A donor in a parabolic wire

The confinement has ω_x = 0.5 and ω_y = 1. In effective atomic units and without spin, H = ½p² + 0.125x² + ½y² − 1/r. Enclose E, the lowest level with even parity under x → −x, even parity under y → −y and even parity under z → −z, in the 3D continuum.

Bounds, including intermediate ones, are rounded outwards (lower ones down, upper ones up). Gaps and percentages come from the printed numbers.

Expanded, H = H₀ − 1/r with H₀ = ½p² + 0.125x² + ½y². Its normal modes have Ω = 0.5 along x; Ω = 1 along y, and motion along z is free. So its spectrum in the sector starts at E₀ = 0.75.

Dropping the harmonic terms leaves the Coulomb level n = 1, so E ≥ −1/2. Giving 0.39p² to the attraction puts its level n = 1 at −0.5/0.78. Then H₀ − 0.39p² starts at 0.75·√0.22 ≥ 0.3517. Together, E ≥ −0.2894. From above, the trial function e^(−λr) with nℓ, abs(m) = 1s, 0 has ⟨H⟩ = 0.5λ² − λ + 0.625/λ², and λ = 1.4 gives E ≤ −0.1011.

To prove E ≥ ε, show that H − ε has no negative eigenvalue. For a share t of the kinetic energy, write H − ε = [t(p² + λ²)/2 − 1/r] + W. The bracket is diagonal in the Sturmians, which are Coulomb functions with the common exponent λ and ⟨1/r⟩ = 1. Its entries are tλn − 1, with n = radial nodes + ℓ + 1, so only the first few are negative. If W ≥ 0, then W ≥ WP(PWP)⁻¹PW for any projector P (Aronszajn), and with P on a few Sturmians that leaves a finite matrix. For one function φ, with w = ⟨s, Wφ⟩ on each Sturmian s, the determinant changes sign, so that one negative eigenvalue is lifted, if ⟨φ, Wφ⟩ + Σw²/(tλn − 1) < 0. Sturmians left out of a table have w = 0.

Take t = 0.464, λ = 1.8 and ε = −0.207. Then H₀ − 0.232p² starts at 0.75·√0.536 ≥ 0.54909. That is at least ε + tλ²/2 = 0.54468, so W ≥ 0. For the single Sturmian φ with nℓ, abs(m) = 1s, 0,
  Wφ = [0.9648/r − 1.413 + 0.125x² + ½y²]φ.
The table has each operator's element between s and φ at λ = 1. By scaling, w is their sum with the weights −1.413/1.8 = −0.785, 0.125/1.8³ ≈ 0.021433 and 0.5/1.8³ ≈ 0.085734, plus 0.9648 for s = φ.
s (nℓ, abs(m)) | overlap | x² | y² | w | tλn − 1 | w²/(tλn − 1)
1s, 0 | 1 | 1 | 1 | 0.28697 | −0.1648 | −0.49971
2s, 0 | −√2/2 | −3√2/2 | −3√2/2 | 0.32774 | 0.6704 | 0.16022
3s, 0 | 0 | √3 | √3 | 0.18562 | 1.5056 | 0.022884
3d, 2 | 0 | 3√2/2 | −3√2/2 | −0.13640 | 1.5056 | 0.012357
3d, 0 | 0 | −√6/2 | −√6/2 | −0.13125 | 1.5056 | 0.011442
4s, 0 | 0 | −1/2 | −1/2 | −0.053584 | 2.3408 | 0.00123
4d, 2 | 0 | −√3/2 | √3/2 | 0.055686 | 2.3408 | 0.00132
4d, 0 | 0 | 1/2 | 1/2 | 0.053584 | 2.3408 | 0.00123
The last column and ⟨φ, Wφ⟩ = 0.28697 add up to −0.0021 < 0. That lifts the bracket's only negative entry, so E ≥ −0.207.

A mixture φ = Σ c·s does better, at t = 0.7, λ = 1.3 and ε = −0.19. Then H₀ − 0.35p² starts at 0.75·√0.3 ≥ 0.41079. That covers ε + tλ²/2 = 0.4015. With ⟨X⟩ for ⟨s, Xφ⟩ at λ = 1.3,
  w = ⟨s, Wφ⟩ = 0.39·n·c − 0.655⟨1⟩ + 0.125⟨x²⟩ + 0.5⟨y²⟩.
s (nℓ, abs(m)) | c | ⟨1⟩ | ⟨x²⟩ | ⟨y²⟩ | w | tλn − 1 | w²/(tλn − 1)
1s, 0 | 8 | 5.6099 | 2.6758 | 2.6758 | 1.1179 | −0.09 | −13.886
2s, 0 | 1 | −2.8130 | −4.5383 | −4.5383 | −0.21392 | 0.82 | 0.0558
3s, 0 | 0 | −0.94211 | 1.8473 | 1.8473 | 1.7716 | 1.73 | 1.8142
3d, 2 | 0 | 0 | 4.3107 | −4.3107 | −1.6165 | 1.73 | 1.5104
3d, 0 | 0 | 0 | −2.4888 | −2.4888 | −1.5555 | 1.73 | 1.3986
4s, 0 | 0 | 0 | 1.0760 | 1.0760 | 0.67250 | 2.64 | 0.17131
4d, 2 | 0 | 0 | 0.19129 | −0.19129 | −0.071734 | 2.64 | 0.00195
4d, 0 | 0 | 0 | −0.110442 | −0.110442 | −0.069026 | 2.64 | 0.00180
5s, 0 | 0 | 0 | −0.71968 | −0.71968 | −0.44980 | 3.55 | 0.0570
5d, 2 | 0 | 0 | −1.0429 | 1.0429 | 0.39109 | 3.55 | 0.0431
5d, 0 | 0 | 0 | 0.60213 | 0.60213 | 0.37633 | 3.55 | 0.0399
Here Σ cw = 8.729 and the last column sums to −8.792. Their total is negative, so E ≥ −0.19.

Now P takes all Sturmians with n ≤ N. The upper bound is Rayleigh–Ritz's in the same shells, with its own λ, and both are checked in interval arithmetic.
N | functions | λ | t | lower | upper | gap/binding | seconds, given λ
1 | 1 | 1.7 | 0.5 | −0.202 | −0.101 | 0.11 | 0.01
2 | 2 | 2.2 | 0.33 | −0.194 | −0.134 | 0.065 | 0.01
3 | 5 | 1.8 | 0.45 | −0.1777 | −0.1670 | 0.012 | 0.01
5 | 14 | 2 | 0.38 | −0.17340 | −0.17219 | 0.0013 | 0.01
7 | 30 | 2.5 | 0.26 | −0.17282 | −0.172629 | 2.1e-4 | 0.02
10 | 70 | 3 | 0.188 | −0.1726866 | −0.1726772 | 1.0e-5 | 0.05
14 | 168 | 2.5 | 0.26 | −0.17268051 | −0.17268031 | 2.2e-7 | 0.08
λ and t are only roughly tuned in each row, so a row can do worse than an earlier bound. The binding energy obeys 0.92268031 ≤ E₀ − E ≤ 0.92268051, and relative gaps use its lower end. The earlier lower bounds fall short of the best upper one by 35% (free atom), 13% (shared kinetic energy), 3.7% (one-function projection) and 1.9% (mixture). For a host like ZnO (mass 0.27, permittivity 8) the energy unit is 115 meV, so this level lies about 106 meV below E₀.

Perturbation theory from −1/2 adds 0.625 at first order, and −1075/768 (ℓ = 0) and −65/96 (ℓ = 2) at second order. Its total, −1.95, is below the best lower bound by 193% of the binding energy.

Keeping only the lowest angular momenta, at N = 10 and the same λ, with t searched afresh:
max ℓ | its weight in ψ at N = 14 (uncertified) | lower | upper
0 | 0.9804 | −0.191 | −0.140
2 | 0.0188 | −0.1744 | −0.1706
4 | 7.4e-4 | −0.17287 | −0.17249
6 | 4.7e-5 | −0.172708 | −0.172660

The best Ritz function's moments (uncertified), with the first trial's in brackets, are ⟨1/r⟩ ≈ 1.30 (1.40), ⟨x²⟩ ≈ 0.500 (0.510), ⟨y²⟩ ≈ 0.353 (0.510) and ⟨z²⟩ ≈ 0.662 (0.510).

Other levels, bounded the same way:
sector | level | lower | upper | level − E ≥ | ≤
even in x, even in y, odd in z | 1 | 0.47246 | 0.47274 | 0.64514 | 0.64543
odd in x, even in y, even in z | 1 | 0.76374 | 0.76375 | 0.93642 | 0.93644
odd in x, even in y, odd in z | 1 | 1.0343 | 1.0358 | 1.2069 | 1.2085

The sector's lowest level of H + gy² is concave in g, and its slope is the mean ⟨y²⟩. So the chords between lower bounds at ±g and E ≤ −0.17268031 enclose that mean.
g | lower at g | lower at −g | mean ≥ | ≤
0.04 | −0.15874630 | −0.18700800 | 0.3483 | 0.3582
0.004 | −0.17127000 | −0.17409495 | 0.3525 | 0.3537
0.0004 | −0.17253929 | −0.17282178 | 0.3525 | 0.3537